Three qubits on a chain with ZZ coupling, and one mode with tilted coupling

With Pauli matrices X, Y, Z and an untruncated oscillator a, in units of a's quantum,
H = 1.5(Z₁ + Z₂) + 3Z₃ + Z₁Z₂ + Z₂Z₃ + a†a + (0.4X₂ + 0.2Z₂)(a + a†).
Bound the ground energy E from below, by sums of squares and by constraints on the ground state's moments.

Bounds are rounded outwards (lower ones down, upper ones up). Gaps and percentages come from the printed numbers, unless stated otherwise.

H is real and commutes with Z₃ and Z₁. A Ritz state with up to 6 quanta gives E ≤ −5.12777525, which is S ≈ 0.128 below the uncoupled level at −5.000. Dropping the square A†A with A = 0.4X₂ + 0.2Z₂ + a leaves −0.2 + 1.5(Z₁ + Z₂) + 3Z₃ + Z₁Z₂ + Z₂Z₃, so E ≥ −5.2000, a gap of 0.56 S.

Any other squares A†A may be dropped too, if what remains acts on the qubits alone. Letting A combine a, a† and qubit operators of the same symmetry gives −5.1329, closing 93% of that gap. Further terms in A, the best pair first, with the runners-up in brackets:
X₂a and X₂a†: −5.12813, 99.5% closed (in their place, the pair with Z₁X₂a would reach about −5.12813 and that with X₂Z₃a −5.12813).

Pruned and rounded, such a certificate is H = R + Σ Qᵢⱼvᵢ†vⱼ, with Q positive semidefinite and given by its lower triangle:
v = (1, X₂, iY₂, Z₂, a, a†, X₂a, X₂a†),
Q = [0.178; −0.097, 0.178; −0.128, 0.125, 0.118; −0.125, 0.128, 0.117, 0.118; 0.05, 0.15, 0.046, 0.054, 0.48; −0.05, 0.05, 0.046, 0.046, 0, 0.02; 0.15, 0.05, −0.054, −0.046, 0.02, 0, 0.48; 0.05, −0.05, −0.046, −0.046, 0, −0.02, 0, 0.02].
Expanding reproduces H's terms with oscillators, here up to adjoints:
X₂a: 0.15 + 0.05 + 0.15 + 0.05 = 0.4
Z₂a: 0.054 + 0.046 + 0.054 + 0.046 = 0.2
a†a: 0.48 + 0.02 + 0.48 + 0.02 = 1
a: 0.05 − 0.05 + 0.05 − 0.05 = 0
iY₂a: −0.046 + 0.046 − 0.046 + 0.046 = 0
X₂a†a: 2·0.02 − 2·0.02 = 0
What remains is R = −0.632 + 1.5Z₁ + 2Z₂ + 3Z₃ + Z₁Z₂ + Z₂Z₃, whose lowest eigenvalue gives E ≥ −5.132. This short version closes 94% of the first gap.

Allowing every A that is linear in the oscillator is the same as minimizing ⟨H⟩ over moments of degree 2 with all ⟨A†A⟩ ≥ 0, and gives −5.12795. An eigenstate also has ⟨[H, O]⟩ = 0, which that optimum violates. Of the most violated cases, these four gain most, with shares from unrounded bounds:
[H, Z₂a] = −0.2 − 0.4iY₂ − Z₂a − 0.8i(Y₂a² + Y₂a†a) has the mean 0.0023. Imposed alone, it closes 2.1% of what is left.
[H, Z₂Z₃a] = −0.2Z₃ − 0.4iY₂Z₃ − Z₂Z₃a − 0.8i(Y₂Z₃a² + Y₂Z₃a†a) has the mean −0.0023. Imposed alone, it closes 2.1% of what is left.
[H, Z₁Z₂Z₃a] = −0.2Z₁Z₃ − 0.4iZ₁Y₂Z₃ − Z₁Z₂Z₃a − 0.8i(Z₁Y₂Z₃a² + Z₁Y₂Z₃a†a) has the mean 0.0023. Imposed alone, it closes 2.1% of what is left.
[H, Z₁Z₂a] = −0.2Z₁ − 0.4iZ₁Y₂ − Z₁Z₂a − 0.8i(Z₁Y₂a² + Z₁Y₂a†a) has the mean −0.0023. Imposed alone, it closes 2.1% of what is left.
A ground state has ⟨O†[H, O]⟩ ≥ 0 as well, since O cannot lower its energy. One case limits the fourth moment:
O = a²: ⟨0.8X₂a†²a + 0.4Z₂a†²a + 2a†²a²⟩ ≤ 0.

In the table O runs over the products whose commutator fits the degree, and ⟨Oᵢ†[H, Oⱼ]⟩ is a positive matrix. A row keeps the bound from a subset of its constraints if that came out higher.
constraints | moments | lower bound | gap/S | time
degree 2: squares | 55 | −5.12795 | 0.0014 | 20 ms
and [H, O] | 55 | −5.12791 | 0.0011 | 20 ms
and O†[H, O] | 55 | −5.12791* | 0.0011 | 0.1 s
degree 4: squares alone | 131 | −5.12795 | 0.0014 | 0.1 s
and O†[H, O] for O = a² | 131 | −5.12777597 | 5.6e-6 | 0.1 s
and [H, O] | 131 | −5.12777584 | 4.6e-6 | 0.1 s
and O†[H, O] | 131 | −5.12777584* | 4.6e-6 | 1 s
*Proved, but the solver was too inaccurate to tell whether these constraints give more.
Squares of degree 4 alone gain nothing, as their quartic terms cannot cancel. The solver's residuals are bounded with the ground state's ‖aᵏψ‖ ≤ 0.6ᵏ, which follows from taking those powers for O. Maximizing ⟨H⟩ under the last row's constraints gives E ≤ −5.1277724 with no trial state.

With ⟨H⟩ held below the Ritz bound, the sixth row encloses these moments of the equal mixture of ground states:
moment | first row's optimum (uncertified) | proved
⟨Z₁⟩ | −1.000 | [−1.0000, −0.9999]
⟨Z₂⟩ | 0.918 | [0.9188, 0.9189]
⟨Z₃⟩ | −1.000 | [−1.0000, −0.9999]
⟨Z₁Z₂⟩ | −0.918 | [−0.9189, −0.9188]
⟨Z₂Z₃⟩ | −0.918 | [−0.9189, −0.9188]
⟨X₂a⟩ | −0.230 | [−0.2290, −0.2289]
⟨Z₂a⟩ | −0.221 | [−0.2211, −0.2210]
⟨a²⟩ | 0.136 | [0.1358, 0.1359]
⟨a†a⟩ | 0.104 | [0.1032, 0.1033]